Quenched free energy of a disordered gas of trimers on a chain

Rods cover three consecutive sites of an infinite chain without overlapping. A step adds a site, with weight u if a rod starts there or v if it is empty. Steps are independently of type A with (u, v) = (1, 2), B with (u, v) = (2, 1) or C with (u, v) = (1, 1), equally likely. Bound γ = lim ⟨ln Z⟩/N = −βf per step.

Bounds are rounded outwards (lower ones down, upper ones up), and the gaps between them come from the printed numbers.

The state is how many further sites are already covered, 0, 1 or 2. From the old state (row) to the new (column), the transfer matrices are A = [2 0 1; 1 0 0; 0 1 0], B = [1 0 2; 1 0 0; 0 1 0] and C = [1 0 1; 1 0 0; 0 1 0].

By Jensen, averaging Z itself bounds γ from above: (1/3)A + (1/3)B + (1/3)C = [4 0 4; 3 0 0; 0 3 0]/3 has the characteristic polynomial 3λ³ − 4λ² − 4 and top eigenvalue 1.7625, so γ ≤ 0.5668. Multiplying each type's matrix by some c > 0 only adds ⟨ln c⟩ to γ, but can improve this annealed bound (Morita). Annealing shifts the types' frequencies to 0.4045, 0.3182 and 0.2773, and c = (7, 9, 10) counters that. It gives [33 0 35; 26 0 0; 0 26 0]/3, with eigenvalue 14.9308, and subtracting (1/3) ln 7 + (1/3) ln 9 + (1/3) ln 10 leaves γ ≤ 0.5549. Such weights on runs of 2 and 3 steps give 0.55460 and 0.55454. From below, ln Z is convex in the entries' logarithms, so each entry may be replaced by its geometric mean: [1.260 0 1.260; 1 0 0; 0 1 0] has eigenvalue 1.6973, and γ ≥ 0.5290.

End the product of matrices with the column e = (3, 2, 1), which doesn't change γ. A step M after the k steps W multiplies Z by a weighted mean of the ratios of WMe's components to We's, whatever came earlier. So the mean logarithms of the least and greatest ratio bound γ.
k = 0: Ae = (7, 3, 2): 3/2 to 7/3; Be = (5, 3, 2): 3/2 to 2; Ce = (4, 3, 2): 4/3 to 2. So (2/3) ln(3/2) + (1/3) ln(4/3) ≤ γ ≤ (1/3) ln(7/3) + (2/3) ln 2, or 0.366 ≤ γ ≤ 0.745.
k = 1: AAe = (16, 7, 3): 3/2 to 7/3; ABe = (12, 5, 3): 3/2 to 12/7; ACe = (10, 4, 3): 4/3 to 3/2; BAe = (11, 7, 3): 3/2 to 7/3; BBe = (9, 5, 3): 3/2 to 9/5; BCe = (8, 4, 3): 4/3 to 8/5; CAe = (9, 7, 3): 3/2 to 7/3; CBe = (7, 5, 3): 3/2 to 7/4; CCe = (6, 4, 3): 4/3 to 3/2. So 0.366 ≤ γ ≤ 0.613.
k = 2: AAAe = (35, 16, 7): 35/16 to 7/3; AABe = (27, 12, 5): 5/3 to 12/7; AACe = (23, 10, 4): 4/3 to 23/16; ABAe = (25, 11, 7): 25/12 to 7/3; ABBe = (21, 9, 5): 5/3 to 9/5; ABCe = (19, 8, 4): 4/3 to 8/5; ACAe = (21, 9, 7): 21/10 to 7/3; ACBe = (17, 7, 5): 5/3 to 7/4; ACCe = (15, 6, 4): 4/3 to 3/2; BAAe = (22, 16, 7): 2 to 7/3; BABe = (18, 12, 5): 18/11 to 12/7; BACe = (16, 10, 4): 4/3 to 16/11; BBAe = (17, 11, 7): 17/9 to 7/3; BBBe = (15, 9, 5): 5/3 to 9/5; BBCe = (14, 8, 4): 4/3 to 8/5; BCAe = (15, 9, 7): 15/8 to 7/3; BCBe = (13, 7, 5): 13/8 to 7/4; BCCe = (12, 6, 4): 4/3 to 3/2; CAAe = (19, 16, 7): 19/9 to 7/3; CABe = (15, 12, 5): 5/3 to 12/7; CACe = (13, 10, 4): 4/3 to 13/9; CBAe = (14, 11, 7): 2 to 7/3; CBBe = (12, 9, 5): 5/3 to 9/5; CBCe = (11, 8, 4): 4/3 to 8/5; CCAe = (12, 9, 7): 2 to 7/3; CCBe = (10, 7, 5): 5/3 to 7/4; CCCe = (9, 6, 4): 4/3 to 3/2. So 0.499 ≤ γ ≤ 0.609.

Gaps are relative to the plain annealed bound's excess over the last row's midpoint, 0.0122.
k | sequences | γ ≥ | γ ≤ | gap | time
2 | 27 | 0.499 | 0.609 | 902% | <0.01 s
3 | 81 | 0.532 | 0.596 | 525% | <0.01 s
4 | 243 | 0.532 | 0.567 | 287% | <0.01 s
5 | 729 | 0.545 | 0.562 | 139% | <0.01 s
6 | 2,187 | 0.5518 | 0.5613 | 78% | 0.02 s
7 | 6,561 | 0.5524 | 0.5567 | 35% | 0.05 s
8 | 19,683 | 0.5527 | 0.5553 | 21% | 0.1 s
10 | 177,147 | 0.55425 | 0.55490 | 5.3% | 1 s

The periodic chain ABC = [3 4 2; 1 2 1; 1 0 1] grows at 0.5428 per step, below γ. Long pure stretches, with eigenvalues 2.2056, 1.6956 and 1.4656, give 0.5671, above γ.